Bounds on the spin states of ions of spin 1 and 3/2 joined by a ligand at 120°

The cluster has seven orbitals and nine electrons, with model parameters in eV:
- ion A: orbitals d₁ and d₂ at ε = −8; U = 6, J = 1
- ligand L: orbitals x and y at ε = −6; U = 3, J = 0.6
- ion B: orbitals d₁, d₂ and d₃ at ε = −12; U = 6, J = 1
Each atom has Σ εᵢnᵢ + U Σ nᵢ↑nᵢ↓, plus Kanamori's (U − 5J/2)nᵢnⱼ − 2J Sᵢ·Sⱼ + J(c†ᵢ↑c†ᵢ↓cⱼ↓cⱼ↑ + h.c.) for each pair of its orbitals. The hopping −t Σσ (c†ᵢσ cⱼσ + h.c.) has t = 1.04 for A(d₁)–L(x); t = −1.04 for B(d₁)–L(x); t = 0.6 for A(d₁)–L(y) and B(d₁)–L(y).

E(S) is this finite model's lowest energy with total spin S, measured from −52 eV, the rounded minimum without hopping. Which spin is lowest, and how much of the Hilbert space does a proof need?

Bounds are rounded outwards (lower ones down, upper ones up, after a tiny safety margin that can shift even round values). Differences and percentages come from the printed numbers.

Write n(s) for an atom with n electrons and spin s. The atomic multiplets used below are
- A: 1(1/2) at −8; 2(1) at −13; 2(0) at −11; 3(1/2) at −11
- L: 2(1) at −10.8; 2(0) at −9.6 and −8.4; 3(1/2) at −12; 4(0) at −12
- B: 2(1) at −21; 3(3/2) at −27; 3(1/2) at −24; 4(1) at −25; 4(0) at −23

Sort the states of spin S into classes by the multiplet on each atom. If a state's parts have lengths xₖ, then ⟨H⟩ ≥ Σ fₖxₖ² − 2Σ τₖₗxₖxₗ, where fₖ is class k's atomic energy and τₖₗ, for l < k, is the norm of the hopping between two classes. So this comparison matrix's lowest eigenvalue bounds E(S) from below. H also conserves the parity of the electron count in each of {A(d₁), L(x), L(y), B(d₁)}, A(d₂), B(d₂) and B(d₃), so each parity sector can have its own matrix, and E(S) is at least the least of their bounds. Numerically a lowest state lies in (even, odd, odd, odd) for S = 1/2, 3/2 and 5/2. There the matrix has 19 classes for S = 1/2, 14 classes for S = 3/2 and four classes for S = 5/2, of which the table lists the main ones.

class | A L B | f | τ to earlier rows, S = 1/2 | τ to earlier rows, S = 3/2 | τ to earlier rows, S = 5/2 | x² at the bound, S = 1/2 | true weight
1 | 2(1) 4(0) 3(3/2) | 0 | – | – | – | 0.506 | 0.686
2 | 2(0) 4(0) 3(3/2) | 2 | no such state | – | no such state | – | –
3 | 2(1) 3(1/2) 4(1) | 2 | 1.20 to 1 | 1.20 to 1 | 1.20 to 1 | 0.227 | 0.147
4 | 3(1/2) 3(1/2) 3(3/2) | 2 | 1.20 to 1 | 1.20 to 1, 1.20 to 2 | 1.20 to 1 | 0.141 | 0.146
5 | 2(1) 4(0) 3(1/2) | 3 | 1.20 to 3 | 1.20 to 3 | no such state | 0.031 | 0.00002
6 | 2(0) 3(1/2) 4(1) | 4 | – | 1.20 to 2 | no such state | 0.006 | 0.0004
7 | 2(1) 3(1/2) 4(0) | 4 | 1.20 to 5 | 1.20 to 5 | no such state | 0.003 | <10⁻⁵
8 | 2(0) 4(0) 3(1/2) | 5 | 1.20 to 6 | no such state | no such state | 0.002 | <10⁻⁵
9 | 3(1/2) 3(1/2) 3(1/2) | 5 | 1.20 to 5, 1.20 to 8 | 1.20 to 5 | no such state | 0.015 | 0.0003
10 | 3(1/2) 2(1) 4(1) | 5.2 | 1.20 to 3, 0.693 to 4, 1.04 to 6, 1.20 to 9 | 1.20 to 3, 1.20 to 4, 1.04 to 6, 0.980 to 9 | 1.20 to 3, 1.20 to 4 | 0.026 | 0.005
11 | 3(1/2) 2(0) 4(1) | 6.4 | 1.04 to 3, 0.980 to 4, 0.600 to 6, 0.693 to 9 | 1.04 to 3, 0.980 to 4, 0.600 to 6, 0.693 to 9 | no such state | 0.016 | 0.010
12 | 1(1/2) 4(0) 4(1) | 7 | 1.47 to 3, 0.849 to 6 | 1.47 to 3, 0.849 to 6 | no such state | 0.008 | 0.001
13 | 3(1/2) 2(0) 4(1) | 7.6 | 1.04 to 3, 0.980 to 4, 0.600 to 6, 0.693 to 9 | 1.04 to 3, 0.980 to 4, 0.600 to 6, 0.693 to 9 | no such state | 0.012 | 0.003
14 | 3(1/2) 4(0) 2(1) | 8 | 1.39 to 4, 0.980 to 9 | 1.39 to 4, 0.980 to 9 | no such state | 0.005 | 0.001
the rest | … | … | … | … | … | 0.002 | <0.0001

With their entries unrounded, the whole matrices' lowest eigenvalues are at least −1.439, −1.589 and −1.094. Next, keep all states below a cut in f. Alone they give an upper bound. Keeping their coupling to the rest, whose own block is replaced by floors from its comparison matrix, gives a lower bound. For S = 1/2 the cuts keep 1, 17, 109 and 282 of 490 states. The last row is a verified diagonalization, and the others took 1.5 s in all.

method | E(1/2) | E(3/2) | E(5/2)
classes by charge alone | ≥ −2.147 | ≥ −2.145 | ≥ −1.140
classes by multiplet | ≥ −1.824 | ≥ −1.992 | ≥ −1.140
classes by multiplet and parity | ≥ −1.439 | ≥ −1.589 | ≥ −1.094
cut at 1 eV | [−1.439, 0.001] | [−1.589, 0.001] | [−1.094, 0.001]
cut at 3 eV | [−1.439, −0.970] | [−1.349, −0.970] | [−1.066, −0.970]
cut at 6 eV | [−1.107, −1.002] | [−1.092, −1.027] | [−1.066, −1.065]
cut at 10 eV | [−1.107, −1.106] | [−1.092, −1.091] | [−1.066, −1.065]
all states | [−1.1070, −1.1069] | [−1.0919, −1.0918] | [−1.0652, −1.0651]

For S = 1/2 the multiplet bound in the sector shown misses the last row's upper end by 0.3321 eV, or 30% of |E(1/2)|, which measures the gain from hopping. Making the true state's couplings between classes all negative changes nothing, so the slack comes from its parts not attaining the norms and floors. The ground state is a doublet, and the quartet is 15.0 to 15.2 meV higher. Given its upper bound, the rows down to the cut at 6 eV already exclude the other spins shown. Comparing the bounds by multiplet and parity with each other would wrongly favour S = 3/2. Successive intervals from S = 1/2 are in the ratio 1 : 1.77, where a Heisenberg coupling gives 1 : 5/3 and pure double exchange gives equal ones.

With every hopping scaled, the bound by multiplet and parity and a numerical eigenvector give these brackets.

factor | E(1/2) | E(3/2) | E(5/2) | width/|E(1/2)|
0.25 | [−0.0902, −0.0877] | [−0.0917, −0.0876] | [−0.08775, −0.08740] | 2.9%
0.5 | [−0.361, −0.328] | [−0.382, −0.326] | [−0.3280, −0.3239] | 10%
1.5 | [−3.109, −2.108] | [−3.330, −2.066] | [−2.054, −1.985] | 47%
2 | [−5.149, −3.236] | [−5.281, −3.163] | [−3.105, −2.991] | 59%